TE gap above band 1 of a centred rectangular photonic crystal of round holes, with plane group c2mm

Light in the plane of an infinite crystal obeys −∇·(∇H/ε) = (2πν)² H, for the field perpendicular to the plane, where ν is 1 over the vacuum wavelength. The cell is spanned by perpendicular vectors of lengths 1 and 1.25, with the extra translation (1/2, 1/2). With centres in fractional coordinates, ε = 1 in a disc of radius 0.32 centred at (0, 0); and ε = 12 elsewhere. Bound max ν₁(k) and min ν₂(k) over the Brillouin zone.

Bounds, including that on |k|, are rounded outwards (lower ones down, upper ones up). So are the percentages that bound gap/midgap, which come from the printed bounds on ν.

Wave vectors are listed in the reciprocal basis, so exp(2πi G·r) is periodic for integers G = (h, j) with h + j even, and |G|² = h² + 0.64j². The discs fill f = 2×π×0.32²/1.25 ≈ 0.51472 of the cell. So 1/ε has mean 0.5552 and Fourier coefficients (11/12) × f F S, where F = 2J₁(x)/x at x = 2π|G| × radius, and S is the mean of exp(−2πi G·r) over the centres. These are the first few, with each entry calculated from unrounded values:

G | G² | x | F | S | coefficient
(1, 1) | 1.64 | 2.57 | 0.371 | 1 | 0.1751
(0, 2) | 2.56 | 3.22 | 0.158 | 1 | 0.0747
(2, 0) | 4 | 4.02 | −0.037 | 1 | −0.0174
(2, 2) | 6.56 | 5.15 | −0.132 | 1 | −0.0624
(1, 3) | 6.76 | 5.23 | −0.132 | 1 | −0.0622
(3, 1) | 9.64 | 6.24 | −0.071 | 1 | −0.0336
(0, 4) | 10.24 | 6.43 | −0.054 | 1 | −0.0253

Write [g] for a function's matrix in the kept plane waves. Ritz's method, with [1/ε], gives upper bounds. By Cauchy–Schwarz, multiplication by a positive g is at least the operator that is [1/g]⁻¹ on those waves and 0 on the rest. Apply that to g = 1/ε − 1/c, with a constant c > 12. The omitted waves then decouple and see ε = c. So replacing [1/ε] by 1/c + [1/g]⁻¹ gives lower bounds, so long as each omitted wave has |k + G|² ≥ cν².

For example, at k = (1/2, 1/2) keep the two waves with |k + G|² = 0.41, the next having 1.69. The better standing wave puts 0.5147 − 0.1910 of its squared gradient in the discs, so its Ritz value is ν² ≈ 0.41×(0.3237/1 + 0.6763/12), and ν₁ ≤ 0.395. For ν = 0.21, c ≈ 38.32, and the replacement's smaller eigenvalue is 1/c + 1/(0.3237×1.0268 + 0.6763×17.471) ≈ 0.1084, at least ν²/|k|² ≈ 0.1076. So ν₁ ≥ 0.21 there.

Symmetry and time reversal leave 1/4 of the zone, a quadrilateral with corners Γ = (0, 0), (0, 1), (41/50, 0) and (9/50, 1). There |k| ≤ 0.820, so c = (least omitted |G| − 0.820)²/0.53², rounded down, serves up to ν = 0.53. The usual inverse rule, [ε]⁻¹, is the limit c → ∞, which has no such guarantee. Where a coarse search puts the edges:

waves | next G² | c | ν₁ at (0, 1) | ν₂ at (1/2, 1/2) | ν₂ by the inverse rule | time
21 | 10.24 | 20.1 | [0.288, 0.405] | [0.353, 0.463] | 0.377 | 5 ms
59 | 30.76 | 79.5 | [0.301, 0.333] | [0.375, 0.422] | 0.378 | 7 ms
199 | 102.44 | 307 | [0.303, 0.318] | [0.379, 0.402] | 0.380 | 60 ms
593 | 305.96 | 989 | [0.3035, 0.3117] | [0.380, 0.394] | 0.381 | 0.6 s

With 593 waves, the symmetry points and corners have:

k | vacuum ν² | ν₁ | ν₂
Γ | 0, 41/25 (×4) | [0.000, 0.001] | [0.494, 0.507]
(1/2, 1/2) | 0.41 (×2) | [0.231, 0.238] | [0.380, 0.394]
(0, 1) | 16/25 (×2) | [0.303, 0.312] | [0.427, 0.442]
(41/50, 0) | 0.67 (×3) | [0.300, 0.309] | [0.405, 0.419]

The quadratic form is convex in k. So on a triangle, the top Ritz value in the centre's lowest state is greatest at a corner, and bounds ν₁ from above. Five triangles give ν₁ ≤ 0.407:

corners | its ν there
Γ, (0, 1), (9/50, 1) | 0.362, 0.396, 0.407
Γ, (41/100, 0), (1/2, 1/2) | 0.209, 0.216, 0.354
Γ, (1/2, 1/2), (9/100, 1/2) | 0.208, 0.352, 0.218
(9/100, 1/2), (1/2, 1/2), (9/50, 1) | 0.268, 0.316, 0.393
(41/100, 0), (41/50, 0), (1/2, 1/2) | 0.268, 0.396, 0.321

For ν₂, take the lower-bound form, replace it by its tangent in k at the centre, and add a large penalty, of rank one, on its own lowest state there. The least eigenvalue is then at most ν₂², and concave in k, so it's least at a corner. Five triangles give ν₂ ≥ 0.327:

corners | its ν there
Γ, (0, 1), (9/50, 1) | 0.397, 0.400, 0.366
Γ, (41/100, 0), (1/4, 1/4) | 0.481, 0.413, 0.438
Γ, (1/2, 1/2), (9/50, 1) | 0.436, 0.327, 0.329
(1/4, 1/4), (41/100, 0), (1/2, 1/2) | 0.438, 0.418, 0.341
(41/100, 0), (41/50, 0), (1/2, 1/2) | 0.412, 0.363, 0.358

Now bisect the worst cell repeatedly, each half keeping its parent's bound if that is better.

triangles | max ν₁ ≤ | min ν₂ ≥ | gap/midgap ≥ | time
2 + 2 | 0.504 | 0.084 | not proved | 0.5 s
5 + 5 | 0.407 | 0.327 | not proved | 1.8 s
20 + 20 | 0.339 | 0.369 | 8.4% | 8.1 s
80 + 80 | 0.312 | 0.380 | 19.6% | 31 s

So 0.312 < ν < 0.380 has no TE mode. Conversely ν₁ ≥ 0.3035 at (0, 1) and ν₂ ≤ 0.394 at (1/2, 1/2), which encloses both edges and limits the ratio to 26.0%. Before rounding, the cutoff's uncertainty in those two levels makes up nearly all of the enclosures' combined width. Those two Ritz states hold 91% and 68% of their electric energy where ε = 12.

TM modes fill this gap: band 2 runs from below 0.282 at (1/2, 1/2) to above 0.425 at Γ.

With 295 waves and other sizes:

radius | max ν₁ | min ν₂
0.275 | [0.270, 0.278] | [0.317, 0.331]
0.305 | [0.289, 0.300] | [0.356, 0.374]
0.335 | [0.320, 0.337] | [0.405, 0.426]
0.365 | [0.373, 0.408] | [0.465, 0.490]

Raising ε anywhere lowers every frequency, so 0.337 < ν < 0.356 stays free of TE modes even if each radius errs independently by up to 0.015.